Is there a gap in a weighted Motzkin chain?

Each site of an infinite chain has the states |0⟩, |u⟩, |d⟩, and H = Σhᵢ, where hᵢ acts on 2 consecutive sites as P₁ + P₂ + P₃, with orthogonal projectors on
P₁: |0u⟩ − 3|u0⟩
P₂: |d0⟩ − 3|0d⟩
P₃: |00⟩ − |ud⟩
Bound Δ, the infimum of the positive spectrum over all finite defects and domain walls between zero-energy states.

All bounds are rounded outwards (lower ones down, upper ones up). The percentage width comes from the printed bounds.

The moves conserve the count N(u) − N(d). Up to period 3, the repeating patterns on which no term acts are u and d.

Upper bounds. H maps a finite defect in such patterns only to other shapes and positions of it, and any positive level among these is at least Δ (z is the Bloch phase per step, tried at ±1). A search of hundreds of defects for low levels gave these examples:
- …uuu 0 uuu… only hops, in steps of 1. On it 10H = 10 − 3z − 3z⁻¹. At z = 1 this is 2/5.
- …ddd 000 uuu… reaches more than 1000 shapes. Keeping 3, 10, 40, 200, 1000 of them, always adding the narrowest neighbour (widths up to 3, 4, 5, 8, 12), and minimizing ⟨H²⟩/⟨H⟩, which ignores zero modes, gives Δ ≤ 0.829, 0.598, 0.249, 0.210, 0.210.

On 3 sites, h₁+h₂ splits the strings on which it acts into connected classes:
000 0ud u0d ud0: [[10,−5,0,−5], [−5,6,−3,0], [0,−3,18,−3], [−5,0,−3,6]]/10, eigenvalues 0, 3/5, 7/5, 2
00u 0u0 u00 uud udu (and 1 more with this spectrum): [[6,−3,0,0,−5], [−3,10,−3,0,0], [0,−3,14,−5,0], [0,0,−5,5,0], [−5,0,0,0,5]]/10, characteristic polynomial x(400x⁴ − 1600x³ + 2164x² − 1128x + 173), eigenvalues 0, 0.259, 0.798, 1.20, 1.74
0uu u0u uu0 (and 1 more with this spectrum): [[1,−3,0], [−3,10,−3], [0,−3,9]]/10, eigenvalues 0, 7/10, 13/10
0du d0u du0: [[9,−3,0], [−3,2,−3], [0,−3,9]]/10, eigenvalues 0, 9/10, 11/10

A short certificate, checked exactly, is M = 0.26{h₁,h₂} + 0.48{h₂,h₃} + 0.26{h₃,h₄} + 0.5{h₁,h₃} + 0.5{h₂,h₄} + {h₁,h₄} + ΣᵢΣ_P aᵢ(P) Pᵢ ≥ 0, where h = ΣP:
projector | a₁, a₂, a₃, a₄ | 1 − Σa
P₁ | 0.13, 0.4, 0.33, 0.07 | 0.07
P₂ | 0.07, 0.33, 0.4, 0.13 | 0.07
P₃ | 0.15, 0.31, 0.31, 0.16 | 0.07
The anticommutators have total weight 1 at each distance up to 3, as in H², and farther terms commute and have products ≥ 0. So the translates of M add up to at most H² − 0.07H, and Δ ≥ 0.07.

Lower bounds. Let εₘ be the least nonzero level of m consecutive terms with open ends. Terms more than 1 apart commute, so their products are ≥ 0, and ‖h‖ ≤ 1. Squaring the block and adding its translates, as Knabe did, then gives Δ ≥ (mεₘ − 1)/(m − 1). Gosset and Mozgunov's weights j(m + 1 − j) on the terms give (28/27)(ε₆ − 3/28) at m = 6. More flexibly, a semidefinite program makes Σᵢⱼhᵢhⱼ/(m − |i − j|) − γΣhᵢ/m + Y⊗1 − 1⊗Y ≥ 0 on the block, where Y acts on the excited states of m − 1 terms, within each class of strings that they connect. Over all translates Y cancels and only distant products are missing, so H² ≥ γH and Δ ≥ γ.
m | largest matrix | εₘ ≥ | in the class of | Knabe | Gosset–Mozgunov | unknowns in Y | γ | seconds
2 | 5 | 0.2590 | 00u | none | none | 3 | fails (≈ −0.34) | 0.02
3 | 12 | 0.2063 | 000u | none | none | 35 | 0.107 | 0.07
4 | 30 | 0.1945 | 0000u | none | none | 300 | 0.158 | 0.2
5 | 76 | 0.1841 | 00000u | none | 0.0451 | 2394 | 0.160 | 6
6 | 196 | 0.1787 | 000000u | 0.0144 | 0.0742 | – | not run | 0.2

What mattered at m = 4. Each version of that inequality is limited by a worst block state (uncertified), whose products at distance 0, 1, … add up to about the best γ, in units of its energy. With Y = 0 it has 17, 33, 33, 17% of its energy on successive terms (averaged over degenerate states), whereas Y forces equal shares.
version | % of its energy in the leading parts of h | products by distance | γ
Y = 0 | P₃: 34, P₁: 33, P₂: 33 | 1.000, −1.113, 0.068, 0.0003 | none
no products beyond distance 1 | P₃: 42, P₁: 29, P₂: 29 | 1.000, −1.063 | none
full | P₁: 35, P₂: 35, P₃: 30 | 1.000, −0.912, 0.070, 0.001 | 0.158

So 0.160 ≤ Δ ≤ 0.210, a width of 24% of the upper bound.